Temple's bound for H₆⁵⁺ as a piece of the body-centred cubic lattice

Nuclei 1–6, each of charge 1, are fixed at (0,0,0), (1,1,1), (2,2,0), (3,1,1), (4,2,0) and (5,3,1), in units of 1.5/√3. An electron in ℝ³, at distances r₁, …, r₆ from them, has H = −½Δ − 1/r₁ − … − 1/r₆ in atomic units. We enclose its ground energy E from a trial function's mean ⟨H⟩ and variance σ².

Bounds are rounded outwards (lower ones down, upper ones up), and gaps come from the printed numbers. Each basis's ⟨H⟩ and Eckart's numerator are rounded up, and ρ and Eckart's denominator down.

The point group Ci makes the sites within {1,6}, {2,5} and {3,4} equivalent. The distances, which the sums use unrounded, are
site | to 1 | to 2 | to 3 | to 4 | to 5 | to 6 | others' charge/distance, summed | ⟨H⟩ in its 1s orbital
1 | 0 | 1.5 | 2.45 | 2.87 | 3.87 | 5.12 | 1.88 | −2.28
2 | 1.5 | 0 | 1.5 | 1.73 | 2.87 | 3.87 | 2.52 | −2.80
3 | 2.45 | 1.5 | 0 | 1.5 | 1.73 | 2.87 | 2.67 | −2.94

The ground state has no node, so the group leaves it unchanged, and all trial functions below are invariant too. If ρ is at most the next level of that symmetry, then ⟨(H−E)(H−ρ)⟩ ≥ 0, so E ≥ ⟨H⟩ − σ²/(ρ − ⟨H⟩) once ⟨H⟩ < ρ. Birman–Schwinger with N Sturmian shells on each of the 6 sites and a bounded tail certifies these floors under the first three such levels:
N | lowest | second | third | time
2 | −4.08 | −3.65 | −3.38 | 20 ms
4 | −3.47 | −2.54 | −2.03 | 30 ms
6 | −3.41 | −2.36 | −1.82 | 80 ms
8 | −3.40 | −2.32 | −1.78 | 0.4 s
10 | −3.396 | −2.310 | −1.763 | 2.2 s
So take ρ = −2.31.

As a first trial function u, add up
e^(−0.8rᵢ²) + e^(−5rᵢ²) for i = 1,6;
6e^(−0.8rᵢ²) + 4e^(−5rᵢ²) for i = 2,5;
e^(−0.15rᵢ²) + 10e^(−0.8rᵢ²) + 5e^(−5rᵢ²) for i = 3,4.
With T = −½Δ and V = T − H, normalized u has ⟨T⟩ = 0.71, ⟨V⟩ = 4.05, ‖Tu‖² = 1.566, 2⟨Tu,Vu⟩ = 8.112 and ⟨V²⟩ = 18.219. So ⟨H⟩ is in [−3.35, −3.34] and σ² = ‖Hu‖² − ⟨H⟩² ≈ 1.566 − 8.112 + 18.219 − 11.157, from unrounded integrals, is at most 0.516, which gives E ≥ −3.35 − 0.516/1.03 ≥ −3.86.

Now give each site Gaussians with exponents 0.04×2.5ʲ, j = 0–31 for s, 1–10 for p, 1–6 for d and 2–4 for f, and keep their combinations of that symmetry; the interval integrals take 9.3 s. Temple uses the Ritz vector, and Lehmann's bound is Temple's maximized over the basis, which grows in j or in angular momentum, whichever gives the smaller σ². The split is the percentage of σ² within 0.1 of a site, from 0.1 to 1, and beyond 1 (uncertified).
basis | size | ⟨H⟩ | σ² ≤ | split | Temple | Lehmann | its gap/(−E)
s, j≤3 | 12 | −3.304 | 0.812 | 37/52/11 | −4.13 | −4.03 | 21%
s, j≤6 | 21 | −3.357 | 0.450 | 68/26/6 | −3.79 | −3.73 | 11%
s, j≤10 | 33 | −3.358 | 0.170 | 38/45/17 | −3.53 | −3.51 | 4.5%
sp, j≤10 | 123 | −3.3920 | 0.0677 | 93/6/1 | −3.455 | −3.452 | 1.8%
sp, j≤15 | 138 | −3.39205 | 0.0118 | 61/31/8 | −3.4030 | −3.4016 | 0.28%
sp, j≤20 | 153 | −3.39205 | 0.00561 | 18/64/18 | −3.3973 | −3.3962 | 0.12%
spd, j≤20 | 243 | −3.392536 | 0.000930 | 75/19/6 | −3.39340 | −3.39332 | 0.023%
spd, j≤25 | 258 | −3.392536 | 0.000348 | 32/52/16 | −3.39286 | −3.39277 | 0.0069%
spdf, j≤25 | 321 | −3.3925465 | 0.000113 | 66/23/11 | −3.392651 | −3.392642 | 0.0028%
spdf, j≤31 | 339 | −3.3925465 | 4.79×10⁻⁵ | 19/54/27 | −3.392591 | −3.392584 | 0.0011%
In the last row Temple's bound is 4.79×10⁻⁵/1.08 ≈ 4.4×10⁻⁵ under ⟨H⟩, and beats the Sturmian floor −3.396.

Raising the top exponent from 381 to 37253 divides σ² by 5.7 and lifts Temple's bound by 0.052, while the unrounded ⟨H⟩ moves by 6×10⁻⁶. A missing cusp costs variance in proportion to (charge × ψ)² at the site. The best ψ has |ψ| = 0.084 at {1,6}, |ψ| = 0.33 at {2,5} and |ψ| = 0.49 at {3,4}, which, counting every site, predicts shares of 2%, 31% and 67%; within 0.1 of the sites, the row sp, j≤10 has 2%, 31% and 67%.

Leaving out some of the 339 functions moves the two unrounded bounds as follows:
left out | ⟨H⟩ rises by | Lehmann falls by
j>10 | 6.3×10⁻⁶ | 0.057
exponents up to 0.1 | 2.5×10⁻⁷ | 1.2×10⁻⁶
p | 0.00074 | 0.0073
d | 0.00028 | 0.0021
f | 9.9×10⁻⁶ | 0.00013
those on {1,6} | 0.00084 | 0.00062
those on {2,5} | 0.013 | 0.027
those on {3,4} | 0.029 | 0.021

The second level's floor from N = 2, −3.65, is under E itself and can't serve as ρ. With ρ = −2.54 from N = 4, Temple's last gap would be 5.6×10⁻⁵ in place of 4.4×10⁻⁵. Ignoring symmetry, ρ couldn't exceed the first excited level, about −2.798 (uncertified), which would widen the gap at least 1.8-fold. Lehmann's method with two levels under ρ = −1.77 gives E ≥ −3.392571. Its floor for the second level of this symmetry, with the second Ritz value, puts that level in [−2.300759, −2.300691], which is [1.091787, 1.091880] above E. By Eckart's inequality, at most (⟨H⟩ − E)/(ρ − E) ≤ 2.5×10⁻⁵/1.08 ≤ 2.4×10⁻⁵ of the last Ritz vector's squared norm lies outside the true state. Altogether −3.392571 ≤ E ≤ −3.3925465.